The order of the low levels of Li₂He⁶⁺ (equilateral triangle, R = 0.6 bohr)

Two electrons move in the continuum around fixed nuclei: Li(1), Li(2) and He form an equilateral triangle of side R, where R = 0.6. In atomic units Ĥ = h₁ + h₂ + 1/r₁₂, with h = −∇²/2 − 3/r_Li(1) − 3/r_Li(2) − 2/r_He. Energies omit the nuclear repulsion, 2·6/0.6 + 9/0.6 = 35. The point group is C2v, with Li(1) at (0, 0.30, −0.13), Li(2) at (0, −0.30, −0.13) and He at (0, 0, 0.39). Levels are numbered 1¹A₁, 2¹A₁, … in each sector. How much of their order can be proved?

Bounds are rounded outwards (lower ones down, upper ones up). Gaps come from the printed numbers.

The states of h below −1.5 are counted by the eigenvalues above 1 of its Birman–Schwinger kernel. Expanding that in 1950 Sturmians, with a bound on the rest, shows that eigenvalue number 31 is at most 0.944, so there are only 30: 13×a₁ + 7×b₂ + 7×b₁ + 3×a₂. Gaussian orbitals |i⟩ approximate those, and 4×a₁ + 2×b₂ + a₂ + 2×b₁ more allow for correlation. Bounds on their residuals prove h ≥ Σ eᵢ|i⟩⟨i| − 1.5(1 − P), where P projects on all 39. These are the main ones used below, with their radius about the centre of charge, their mean inverse distance from each kind of centre (which shows where they sit) and their e:

orbital | √⟨r²⟩ | ⟨1/r_Li(1)⟩ | ⟨1/r_He⟩ | e
1a₁ | 0.467 | 2.68 | 2.12 | −14.180
1b₂ | 0.665 | 2.37 | 1.47 | −8.673
2a₁ | 0.747 | 1.57 | 2.33 | −7.633
1b₁ | 0.880 | 1.36 | 1.30 | −6.300
3a₁ | 1.2 | 1.09 | 0.99 | −5.138
2b₂ | 1.4 | 0.98 | 0.94 | −3.807
4a₁ | 1.3 | 0.99 | 0.99 | −3.790

Without repulsion a configuration has its bare energy, the sum of its e. A state with an electron outside P is only known to lie above −14.180 − 1.5 = −15.680, a ceiling on every bound from these orbitals. Bazley's projection restores part of the repulsion: by Cauchy–Schwarz, 1/r₁₂ is at least the operator that is (Q r₁₂ Q)⁻¹ on a set Q of configurations and 0 elsewhere, so that replacement lowers every level. Here Q holds all 1521 products, and the true Ĥ in the same space gives upper bounds (46 s). Each gap is relative to the level's distance below the one-electron ion at −14.177.

level | leading configuration (uncertified) | its bare energy | lower | upper | gap
1¹A₁ | (1a₁)² 99% | −14.180 − 14.180 = −28.360 | −26.403 | −26.276 | 1.0%
1³B₂ | 1a₁ 1b₂ over 99% | −14.180 − 8.673 = −22.853 | −21.557 | −21.528 | 0.39%
1¹B₂ | 1a₁ 1b₂ 98% | −14.180 − 8.673 = −22.853 | −20.953 | −20.791 | 2.4%
1³A₁ | 1a₁ 2a₁ over 99% | −14.180 − 7.633 = −21.813 | −20.577 | −20.550 | 0.42%
2¹A₁ | 1a₁ 2a₁ 98% | −14.180 − 7.633 = −21.813 | −20.209 | −20.099 | 1.9%
1³B₁ | 1a₁ 1b₁ 99% | −14.180 − 6.300 = −20.480 | −19.337 | −19.314 | 0.45%
1¹B₁ | 1a₁ 1b₁ 97% | −14.180 − 6.300 = −20.480 | −19.134 | −19.065 | 1.4%
2³A₁ | 1a₁ 3a₁ 99% | −14.180 − 5.138 = −19.318 | −18.431 | −18.416 | 0.35%
3¹A₁ | 1a₁ 3a₁ 97% | −14.180 − 5.138 = −19.318 | −18.307 | −18.253 | 1.3%
2³B₂ | 1a₁ 2b₂ 92% | −14.180 − 3.807 = −17.987 | −17.206 | −17.177 | 0.97%
2¹B₂ | 1a₁ 2b₂ 95% | −14.180 − 3.807 = −17.987 | −17.161 | −17.107 | 1.8%
3³A₁ | 1a₁ 4a₁ 96% | −14.180 − 3.790 = −17.970 | −17.133 | −17.095 | 1.3%
4¹A₁ | 1a₁ 4a₁ 94% | −14.180 − 3.790 = −17.970 | −17.123 | −17.077 | 1.6%

The same calculation puts every other level at −16.967 or above, so exactly 7·1 + 6·3 = 25 states lie lower, counting each level's spin and spatial degeneracy. The proved order is 1¹A₁ < 1³B₂ < 1¹B₂ < 1³A₁ < 2¹A₁ < 1³B₁ < 1¹B₁ < 2³A₁ < 3¹A₁ < 2³B₂ < {2¹B₂, 3³A₁, 4¹A₁}, with overlapping enclosures in braces.

Separate Temple–Lehmann bounds with correlated Gaussians narrow 1¹A₁ to [−26.2833562, −26.2833416], 1³B₂ to [−21.5300515, −21.5299972], 1¹B₂ to [−20.8050634, −20.8049846], 2¹A₁ to [−20.10922, −20.10889] and 3¹A₁ to [−18.25989, −18.25924].

Where one configuration makes up at least half of both a triplet and a singlet of the same symmetry, the best of these enclosures test Hund's rule. The means are those of the pure configuration in each spin:

configuration | levels | ⟨r₁₂⟩ | ⟨1/r₁₂⟩ | singlet − triplet | lower level
1a₁ 1b₂ | 1³B₂, 1¹B₂ | 0.858, 0.621 | 1.34, 2.18 | [0.7249338, 0.7250669] | triplet
1a₁ 2a₁ | 1³A₁, 2¹A₁ | 0.902, 0.731 | 1.28, 1.81 | [0.44078, 0.46811] | triplet
1a₁ 1b₁ | 1³B₁, 1¹B₁ | 0.978, 0.862 | 1.20, 1.51 | [0.180, 0.272] | triplet
1a₁ 3a₁ | 2³A₁, 3¹A₁ | 1.25, 1.22 | 0.926, 1.13 | [0.15611, 0.17176] | triplet
1a₁ 2b₂ | 2³B₂, 2¹B₂ | 1.41, 1.40 | 0.855, 0.940 | [0.016, 0.099] | triplet
1a₁ 4a₁ | 3³A₁, 4¹A₁ | 1.31, 1.30 | 0.916, 0.981 | [−0.028, 0.056] | undecided